Delsarte–Yudin and Cohn–Woo three-point bounds for 14 axes on ℝP⁹ with the logarithmic repulsion −ln r

N = 14 undirected axes in ℝ¹⁰ act as classical particles. Two at an angle θ have the distance r = sin θ. The energy E sums −ln r over all 91 pairs, and E₀ is its minimum.

Bounds are rounded outwards (lower ones down, upper ones up). The percentages that pairs and triples leave or close come from the printed bounds.

With t = cos²θ, a pair has f(t) = −½ ln(1 − t). The zonal polynomials of ℝP⁹ are P₁ = (10t − 1)/9, P₂ = (56t² − 24t + 1)/33, P₃ = (1344t³ − 1120t² + 210t − 5)/429, P₄ = (8448t⁴ − 10752t³ + 4032t² − 448t + 7)/1287, … By the addition theorem, each structure factor S_k = 1 + (1/7) Σ_pairs P_k(t) is a sum of squares. For h = Σ c_k P_k,
E = 98 c₀ − 7 h(1) + Σ_pairs (f − h) + 7 Σ_(k≥1) c_k S_k,
so E₀ ≥ 98 c₀ − 7 h(1) if h ≤ f and c₁, c₂, … ≥ 0.

Where should h touch f? The uniform moments are ⟨t^j⟩ = 1/10, 1/40, … If S₁ to S_m vanished, a particle's 13 partners would have Σ t^j = 14⟨t^j⟩ − 1 = 2/5, −13/20, … up to j = m. Rule m, the Gauss or Radau quadrature for these sums, puts w partners at each root t of a polynomial. As f's derivatives are nonnegative, its Hermite interpolant there is an h ≤ f. Each has c_k ≥ 0, and proves E₀ ≥ 7 Σ w f. The last column is the rule's own 1 + Σ w P_(m+1)(t), which no real configuration can make negative. All entries are calculated from the unrounded t and w.
m | polynomial | t (w) | f(t) | lower bound | S_(m+1)
1 | 65t − 2 | 0.031 (13) | 0.01563 | 1.4219 | 1.1
At m = 2, the rule has a root outside (0, 1). Rule 1 has S₃ = 1.0, S₄ = 0.97, S₅ = 1.0, S₆ = 0.98, S₇ = 1.0, and nothing negative up to k = 12, so by duality those degrees add nothing.

The tangent at t = 0.03 is, to 6 decimals,
h = 0.01523 + 0.515464(t − 0.03)
= −0.000234 + 0.515464t
= 0.051312 + 0.463918 P₁.
Here f − h = (t − 0.03)² f⁽²⁾(ξ)/2 ≥ 0, h(1) = 0.51523 and E₀ ≥ 1.421.

Rule 1 needs equiangular axes with Σ_z (x·z)(z·y) = (7/5) x·y. Among the 12 triangles on a pair, positive minus negative products of cosines would number (−3/5)/√t = −3.4205, so 4.29 would be positive, which isn't an integer. About one particle, each of its partners would see others at azimuthal cosines 0.149 (×4.29), −0.213 (×7.71), so (from the unrounded values) their structure factors on S⁸ would start 0, 0, 1.29, 1.12, 0.9, 1.03.

For three distinct particles x, y, z let u = x·y, v = x·z, p = y·z − uv and q = (1 − u²)(1 − v²). The zonal polynomials of the azimuths about x become Q₀ = 1, Q₁ = p, Q₂ = (9p² − q)/8, Q₃ = (11p³ − 3pq)/8, Q₄ = (143p⁴ − 66p²q + 3q²)/80, Q₅ = (39p⁵ − 26p³q + 3pq²)/16, … Averaged over triples, for i, j of the parity of k, M_k[i, j] = 12⟨u^i v^j Q_k⟩ + ⟨u^(i+j) (1 − u²)^k⟩ is positive semidefinite, by the same addition theorem, and the Gram determinant requires q ≥ p². A semidefinite program adds this up to total degree D, and interval arithmetic verifies its bound (D = 20 lost precision and is left out).
D | moments | nearest shells t (w) with w > 0.06, uncertified | lower bound | seconds
8 | 14 | 0.03 (13) | no gain | 0.3
12 | 33 | 0.03 (13) | no gain | 0.2
16 | 63 | 0.03 (13) | no gain | 0.8

The best of 1000 numerical descents has, numerically, 4 kinds of site (4 + 4 + 4 + 2), with t from 0.0001 to 0.078. Its verified energy gives 1.4219 ≤ E₀ ≤ 1.4344. Random positions average 5.335, so the correlation energy (the amount that the upper bound saves) is 3.901. Pairs alone leave 0.32% of the correlation energy. Triples close 0% of that at D = 8, 0% at D = 12 and 0% at D = 16, leaving 0.32%.